Is there a gap in the truncated ν = 1/3 Haldane pseudopotential on a thin cylinder?

Spinless fermions fill an infinite row of Landau orbitals, at any filling, with H = Σ(nᵢnᵢ₊₂ + κqᵢ†qᵢ), qᵢ = cᵢ₊₁cᵢ₊₂ − λcᵢcᵢ₊₃, κ = 1 and λ = 1/3. Each nᵢnᵢ₊₂ is shared equally by the two four-site terms that contain it. In occupation numbers H = Σhᵢ, where hᵢ acts on 4 consecutive sites as (10/9)P₁ + (1/2)P₂ + (3/2)P₃ + (11/18)P₄ + (19/9)P₅, with orthogonal projectors on
P₁: 3|0110⟩ − |1001⟩
P₂: the span of |0101⟩, |1010⟩
P₃: the span of |0111⟩, |1110⟩
P₄: the span of |1011⟩, |1101⟩
P₅: |1111⟩
Bound Δ, the infimum of the positive spectrum over all finite defects and domain walls between zero-energy states.

All bounds are rounded outwards (lower ones down, upper ones up), and the certificate's g − Σa is rounded down. The percentage width comes from the printed bounds, as does the percentage after “at least”, which is rounded down.

The moves conserve the count N(1). Up to period 3, the repeating pattern on which no term acts is 0.

Upper bounds. H maps a finite defect in such patterns only to other shapes and positions of it, and any positive level among these is at least Δ. A search of hundreds of defects for low levels gave these examples:
- …000 11 000… and …000 1001 000… form a closed class, which stays in place. On it 9H = [[9,−3], [−3,1]]. Here there is 1 zero mode, and the next level is 10/9.
- …000 1011 000…, …000 11001 000… and …000 100101 000… form a closed class, which stays in place. On it 9H = [[19,−3,0], [−3,10,−3], [0,−3,10]]. Here the lowest level is at most 0.7350, a root of 729x³ − 3159x² + 4158x − 1639.
- …000 1100011 000…, …000 10010011 000…, …000 11001001 000…, …000 10001101 000…, …000 10110001 000… and …000 100101001 000… form a closed class, which stays in place. On it 9H = [[18,−3,−3,0,0,0], [−3,11,0,−3,0,−3], [−3,0,11,0,−3,−3], [0,−3,0,19,0,0], [0,0,−3,0,19,0], [0,−3,−3,0,0,11]]. Here the lowest level is at most 0.618691, a root of 729x⁴ − 4779x³ + 11088x² − 10534x + 3298.

On 5 sites, h₁+h₂ splits the strings on which it acts into connected classes:
00101 (and 1 more with this spectrum): 1/2
00110 01001 (and 1 more with this spectrum): [[9,−3], [−3,1]]/9, eigenvalues 0, 10/9
00111 (and 1 more with this spectrum): 3/2
01010 (and 1 more with this spectrum): 1
01011 (and 1 more with this spectrum): 10/9
01101 10011 (and 1 more with this spectrum): [[29,−6], [−6,2]]/18, characteristic polynomial 162x² − 279x + 11, eigenvalues (31 − 3√97)/36, (31 + 3√97)/36
01110: 3
01111 (and 1 more with this spectrum): 65/18
10111 (and 1 more with this spectrum): 19/9
11011: 11/9
11111: 38/9

On 7 sites, h₁+h₂+h₃+h₄ has these lowest classes:
0000101 (and 3 more with this spectrum): 1/2
0001010 (and 2 more with this spectrum): 1
0001101 0010011 (and 1 more with this spectrum): [[29,−6], [−6,2]]/18, characteristic polynomial 162x² − 279x + 11, eigenvalues (31 − 3√97)/36, (31 + 3√97)/36
0010110 0011001 0100101 (and 1 more with this spectrum): [[38,−6,0], [−6,20,−6], [0,−6,11]]/18, characteristic polynomial 1458x³ − 5589x² + 5967x − 1649, eigenvalues 0.430, 1.18, 2.22
0011010 0100110 0101001 (and 1 more with this spectrum): [[19,−3,0], [−3,10,−3], [0,−3,10]]/9, characteristic polynomial 729x³ − 3159x² + 4158x − 1639, eigenvalues 0.735, 1.38, 2.22
0101101 0110011 1001011 (and 1 more with this spectrum): [[49,−6,0], [−6,20,−6], [0,−6,22]]/18, characteristic polynomial 1458x³ − 7371x² + 10917x − 4751, eigenvalues 0.794, 1.47, 2.79
0110001 1000110 1001001: [[9,0,−3], [0,9,−3], [−3,−3,2]]/9, eigenvalues 0, 1, 11/9
0110101 1001101 1010011 (and 1 more with this spectrum): [[47,−6,0], [−6,31,−6], [0,−6,11]]/18, characteristic polynomial 5832x³ − 28836x² + 40374x − 13939, eigenvalues 0.515, 1.70, 2.73

A short certificate, checked exactly, is M = 0.38{h₁,h₂} + 0.25{h₂,h₃} + 0.37{h₃,h₄} + 0.5{h₁,h₃} + 0.5{h₂,h₄} + {h₁,h₄} + ΣᵢΣ_P aᵢ(P) g(P) Pᵢ ≥ 0, where h = Σg(P) P:
projector | g | a₁, a₂, a₃, a₄ | g − Σa
P₁ | 10/9 | 0.28, 0.13, 0.13, 0.27 | 0.301
P₂ | 1/2 | 0.2, −0.1, −0.1, 0.2 | 0.3
P₃ | 3/2 | 0.8, −0.2, −0.2, 0.8 | 0.3
P₄ | 11/18 | 0.75, −0.6, −0.6, 0.76 | 0.301
P₅ | 19/9 | 2, −1, −1, 1.81 | 0.301
The anticommutators have total weight 1 at each distance up to 3, as in H², and farther terms commute and have products ≥ 0. So the translates of M add up to at most H² − 0.3H, and Δ ≥ 0.3. On the tightest classes of connected states on which a term acts, M is
0000101 (and 3 more with this spectrum): 1/10
0001100 0010010 (and 1 more with this spectrum): [[117,−39], [−39,13]]/900, eigenvalues 0, 13/90
0001101 0010011: [[5652,−641], [−641,78]]/5400, eigenvalues 0.000970, 1.06
0010100: 1/40
0010110 0011001 0100101: [[5175,−2243,300], [−2243,1464,−784], [300,−784,918]]/5400, eigenvalues 0.00186, 0.231, 1.17
0011010 0100110 0101001: [[4833,−1859,300], [−1859,2136,−1936], [300,−1936,2358]]/5400, eigenvalues 0.000438, 0.583, 1.14
0101100 0110010 1001010: [[4866,−1859,300], [−1859,2190,−1954], [300,−1954,2337]]/5400, eigenvalues 0.00218, 0.586, 1.15
0101101 0110011 1001011: eigenvalues 0.131, 1.06, 2.88
0110001 1000110 1001001: [[2268,900,−1056], [900,2187,−1029], [−1056,−1029,695]]/8100, eigenvalues 0, 0.164, 0.472
0110100 1001100 1010010: [[5295,−2272,300], [−2272,1470,−784], [300,−784,918]]/5400, eigenvalues 0.00204, 0.232, 1.19
0110101 1001101 1010011: eigenvalues 0.125, 0.978, 2.96
1010110 1011001 1100101: eigenvalues 0.125, 0.983, 2.95
1011000 1100100: [[5685,−652], [−652,78]]/5400, eigenvalues 0.000589, 1.07
1011010 1100110 1101001: eigenvalues 0.126, 1.05, 2.88

Lower bounds. Let εₘ be the least nonzero level of m consecutive terms with open ends. Terms more than 3 apart commute, so their products are ≥ 0, and ‖h‖ ≤ 19/9. Squaring the block and adding its translates, as Knabe did, then gives Δ ≥ (mεₘ − 3² × 19/9)/(m − 3), which no length below makes positive. More flexibly, a semidefinite program makes Σᵢⱼhᵢhⱼ/(m − |i − j|) − γΣhᵢ/m + Y⊗1 − 1⊗Y ≥ 0 on the block, where Y acts on the excited states of m − 1 terms, within each class of strings that they connect. Over all translates Y cancels and only distant products are missing, so H² ≥ γH and Δ ≥ γ.
m | largest matrix | εₘ ≥ | in the class of | unknowns in Y | γ | seconds
4 | 3 | 0.0403 | 0001101 | 58 | 0.431 | 0.3
5 | 6 | 0.0363 | 01100011 | 138 | 0.561 | 0.8
6 | 6 | 0.0363 | 001100011 | 327 | 0.605 | 2
7 | 10 | 0.0363 | 0001100011 | 760 | 0.6126 | 4
8 | 10 | 0.0363 | 00001100011 | 1756 | 0.6174 | 11
9 | 20 | 0.0363 | 000001100011 | 4051 | 0.618690 | 32

What mattered at m = 8. Each version of that inequality is limited by a worst block state (uncertified), whose products at distance 0, 1, … add up to about the best γ, in units of its energy. With Y = 0 it has 31, 19, ≈0, <1, <1, ≈0, 19, 31% of its energy on successive terms (averaged over degenerate states), whereas Y forces equal shares.
version | % of its energy in the leading parts of h | products by distance | γ
Y = 0 | P₄: 62, P₁: 38 | 0.800, −0.857, ≈0, −0.020, ≈0, ≈0, ≈0, ≈0 | none
no products beyond distance 3 | P₂: 58, P₁: 38, P₄: 4 | 0.735, 0.281, −0.237, −0.275 | 0.503
full | P₂: 57, P₁: 40, P₄: 3 | 0.747, 0.276, −0.191, −0.217, ≈0, 0.001, 0.001, 0.001 | 0.6174

So 0.618690 ≤ Δ ≤ 0.618691, a width of under 0.001% of the upper bound. The level ε₉ ≤ 0.0364, with 32, 18, ≈0, ≈0, <1, ≈0, ≈0, 18, 32% of its energy on successive terms (averaged over its degenerate states), lies at least 94% below Δ: the ends put it inside the bulk gap.